A stack of five layers of electrons and holes

Fermions with the Coulomb interaction fill parallel planes, each with density 1/(πr_s²) and a neutralizing background in that plane, with no tunnelling. In Hartree units, we bound the ground-state energy per particle, ε, for d = 0.6, 1 and 2.

Layer | Height z | Charge | r_s | Flavours | Principal masses
1 | 0 | −1 | 1 | 4 | 1, 2
2 | d | −1 | 1.5 | 2 | 0.5, 1
3 | 2d | −1 | 1.5 | 4 | 2
4 | 3d | 1 | 0.8 | 2 | 1, 4
5 | 4d | −1 | 1 | 6 | 2

Bounds on ε are rounded outwards (lower ones down, upper ones up). Gaps and the trial's gain come from the printed numbers.

A layer with ν flavours has kinetic energy at least t = 1/(ν m r_s²), and its Fermi sea has the exchange energy −8/(3π√ν r_s), with m the masses' geometric mean and exchange reduced by the ellipse. From above, each layer is independently a sea, a polarized sea or a crystal (a polarized determinant of Gaussians on a triangular lattice). Let x be its share of the particles.

Layer | Share x | t | Exchange | Best state | Kinetic | Potential
1 | 144/641 | 0.17678 | −0.421 | sea | 0.1768 | −0.4212
2 | 64/641 | 0.31427 | −0.397 | sea | 0.3143 | −0.3972
3 | 64/641 | 0.05556 | −0.283 | polarized | 0.2222 | −0.5659
4 | 225/641 | 0.39062 | −0.728 | sea | 0.3906 | −0.7283
5 | 144/641 | 0.08333 | −0.347 | polarized | 0.5000 | −0.8488
So Σxt = 0.23247 and ε ≤ −0.294.

From below (Onsager, Lieb–Narnhofer), smear each charge of layer i, and its background, over a ball of radius Rᵢ, and let zᵢⱼ be the layers' distances. By Newton's theorem that can only lower repulsion, and leaves attraction alone if Rᵢ + Rⱼ ≤ zᵢⱼ. The smeared energy is positive, once the self-energies 3x/(5R) are added. A sheet's potential is −2πn|z|, so unsmearing the backgrounds costs xᵢ⟨|zᵢⱼ + h − h′| − zᵢⱼ⟩/r_s,j² for each ordered pair of layers, h and h′ being heights in their balls. Within a layer that's 18xR/(35r_s²). For hollow shells 3/5 and 18/35 become 1/2 and 2/3.

d = 0.6 | 1 | 2 | 3 | 4 | 5
R | 0.96 | 0.9 | 0.3 | 0.3 | 0.3
R/r_s | 0.96 | 0.60 | 0.20 | 0.38 | 0.30
self-energy | 0.14041 | 0.06656 | 0.19969 | 0.70203 | 0.44930
own background | 0.11091 | 0.02054 | 0.00685 | 0.08462 | 0.03466
Opposite charges about touch for 2–4 (0.9 + 0.3 ≤ 1.2), 3–4 (0.3 + 0.3 ≤ 0.6) and 4–5 (0.3 + 0.3 ≤ 0.6). The overlap 1–2 (0.96 + 0.9 > 0.6) costs 0.01885 and 2–3 (0.9 + 0.3 > 0.6) costs 0.00208. The remaining overlap 1–3 costs less than 0.00001. So ε ≥ 0.23247 − 1.55799 − 0.25758 − 0.02094, which certifies −1.605.

d = 1 | 1 | 2 | 3 | 4 | 5
R | 1.01 | 1.15 | 0.51 | 0.49 | 0.51
R/r_s | 1.0 | 0.77 | 0.34 | 0.61 | 0.51
self-energy | 0.13345 | 0.05209 | 0.11746 | 0.42981 | 0.26429
own background | 0.11669 | 0.02624 | 0.01164 | 0.13821 | 0.05892
Opposite charges about touch for 3–4 (0.51 + 0.49 ≤ 1) and 4–5 (0.49 + 0.51 ≤ 1). The overlap 1–2 (1.01 + 1.15 > 1) costs 0.00779 and 2–3 (1.15 + 0.51 > 1) costs 0.00086. So ε ≥ 0.23247 − 0.99710 − 0.35170 − 0.00865, which certifies −1.125.

d = 2 | 1 | 2 | 3 | 4 | 5
R | 1.07 | 1.55 | 1.17 | 0.83 | 1.08
R/r_s | 1.1 | 1.0 | 0.78 | 1.0 | 1.1
self-energy | 0.12597 | 0.03865 | 0.05120 | 0.25375 | 0.12480
own background | 0.12362 | 0.03537 | 0.02670 | 0.23411 | 0.12478
Opposite charges about touch for 3–4 (1.17 + 0.83 ≤ 2). The overlap 1–2 (1.07 + 1.55 > 2) costs 0.00021 and 2–3 (1.55 + 1.17 > 2) costs 0.00016. So ε ≥ 0.23247 − 0.59437 − 0.54458 − 0.00037, which certifies −0.907.

ε ≥ | d = 0.6 | d = 1 | d = 2
equal shells | −1.652 (R = 0.3) | −1.130 (R = 0.5) | −0.972 (R = 0.83)
unequal shells | −1.433 | −1.066 | −0.948
unequal balls | −1.605 | −1.125 | −0.907
best gap/0.526, the trial's gain over Σxt | 217% | 147% | 117%